Bound states of a waveguide link with two leads

· · A · B · C →
· D E · F · G ·
· · H I J K L M
N O P · · Q R ·
· S · · · · T →

The lettered columns are 2, 2, 3, 3, 2, 3, 2 and 3 wide, and the rows, from the top, 3, 2, 3, 2 and 2 high. Each arrow continues its row or column to infinity. With hard walls, bound the eigenvalues λₙ of −∇² below the continuum.

Bounds are rounded outwards (lower ones down, upper ones up). Gaps and binding energies come from the printed numbers.

The leads are 2 and 3 wide, so the continuum's edge is π²/9 = 1.096623. Hersch's method gives each shared border its own number p, and adds p∫ψ² over that border to the energy on one side and −p∫ψ² on the other, which changes nothing in total. Each piece then separates into intervals with these Robin coefficients at their ends (∞ at walls), and λ₁ is at least the lowest piece's level. The table gives each interval's two coefficients and its ground state, with rounded constants and coordinates measured within the piece, and adds up the exact levels, each rounded down.

piece | x ends: ground state | y ends: ground state | level ≥
A | (∞, ∞): sin(πx/3) | (−0.75, ∞): sinh(0.732(3−y)) | 1.096 − 0.536 = 0.560
B | (∞, ∞): sin(πx/2) | (−1.38, ∞): sinh(1.38(3−y)) | 2.467 − 1.903 = 0.564
C | (∞, 0.73): sin(1.08x) | (−0.79, ∞): sinh(0.775(3−y)) | 1.171 − 0.601 = 0.570
D | (∞, −1.39): sinh(1.38x) | (∞, ∞): sin(πy/2) | −1.902 + 2.467 = 0.565
E | (1.39, ∞): sin(0.862(3−x)) | (−0.47, 0.75): sinh(0.425(2−y) + 0.64) | 0.743 − 0.181 = 0.562
F | (∞, ∞): sin(πx/2) | (−1.38, 1.38): exp(−1.38y) | 2.467 − 1.905 = 0.562
G | (∞, ∞): sin(πx/2) | (−1.37, 0.79): cosh(1.37(2−y) + 0.66) | 2.467 − 1.886 = 0.581
H | (∞, 0.03): sin(0.542x) | (0.56, 0.47): cos(0.519y − 0.82) | 0.293 + 0.269 = 0.562
I | (−0.03, −0.71): cosh(0.730x − 0.041) | (∞, ∞): sin(πy/3) | −0.533 + 1.096 = 0.563
J | (0.71, −0.46): sinh(0.417x + 0.67) | (∞, 1.38): sin(0.861y) | −0.174 + 0.741 = 0.567
K | (0.46, 0.01): cos(0.328x − 0.95) | (0.32, ∞): sin(0.672(3−y)) | 0.107 + 0.451 = 0.558
L | (−0.01, 0.75): sin(0.487(2−x) + 0.58) | (0.33, 1.37): sin(0.568(3−y) + 0.39) | 0.237 + 0.322 = 0.559
M | (−0.75, ∞): sinh(0.732(3−x)) | (∞, ∞): sin(πy/3) | −0.536 + 1.096 = 0.560
N | (∞, −1.39): sinh(1.38x) | (∞, ∞): sin(πy/2) | −1.902 + 2.467 = 0.565
O | (1.39, −0.96): sinh(0.952x + 0.84) | (1.39, ∞): sin(1.21(2−y)) | −0.907 + 1.469 = 0.562
P | (0.96, ∞): sin(0.813(3−x)) | (∞, −0.56): sinh(0.304y) | 0.660 − 0.093 = 0.567
Q | (∞, 0.05): sin(0.554x) | (∞, −0.32): sin(0.501y) | 0.306 + 0.251 = 0.557
R | (−0.05, ∞): sin(0.752(2−x)) | (0.99, −0.33): sin(0.0479y + 0.048) | 0.565 + 0.002 = 0.567
S | (∞, ∞): sin(πx/2) | (∞, −1.39): sinh(1.38y) | 2.467 − 1.902 = 0.565
T | (∞, 1.38): sin(1.21x) | (∞, −0.99): sinh(0.946y) | 1.465 − 0.895 = 0.570

The lead at T, with p = −1.38, has π²/4 − 1.38² ≥ 0.563 and the lead at C, with p = −0.73, has π²/9 − 0.73² ≥ 0.563. So λ₁ ≥ 0.557.

Cutting off a lead 1.5 widths down with a Robin wall of coefficient κ leaves a tail that costs at least its threshold minus κ². So λₙ is at least the smaller of that and the cut region's n-th level, which finite elements bound by Lehmann–Goerisch. The same functions, with tails that decay at the rate κ, give upper bounds. Binding is the edge minus the upper bound.

n | widest lead's κ | lower | upper | binding/edge | gap/binding
1 | 0.6879 | 0.623275 | 0.623287 | 43.2% | 0.0025%
2 | 0.4859 | 0.860372 | 0.860400 | 21.5% | 0.012%
3 | 0.1195 | 1.08221 | 1.08232 | 1.30% | 0.77%

Neumann cuts at the arrows' tails (Robin ones in narrower leads) leave level 4 at or above 1.248, so exactly three levels lie below the edge. The maps give the trial probabilities in percent (uncertified), with the sign of ψ, or ± where both signs matter.

n = 1, with under 1% in the leads:
 ·  · <1  · <1  · <1  ·
 · <1 <1  · <1  ·  1  ·
 ·  · <1 <1  3 43 28  3
<1 <1 <1  ·  · 14  8  ·
 · <1  ·  ·  ·  · <1  ·

n = 2, with under 1% in the leads:
  ·   ·  +3   ·  <1   ·  <1   ·
  ·  +1 +16   ·  <1   ·  <1   ·
  ·   · +57 +16  +1  <1  <1  <1
 <1  <1  +6   ·   ·  <1  <1   ·
  ·  <1   ·   ·   ·   ·  <1   ·

n = 3, with under 1% in the leads:
  ·   ·  −1   ·  <1   ·  <1   ·
  ·  <1  −4   ·  +2   ·  −1   ·
  ·   ·  −2 +13 +37 +17 −14  −6
 <1  <1  <1   ·   ·  ±1  −2   ·
  ·  <1   ·   ·   ·   ·  <1   ·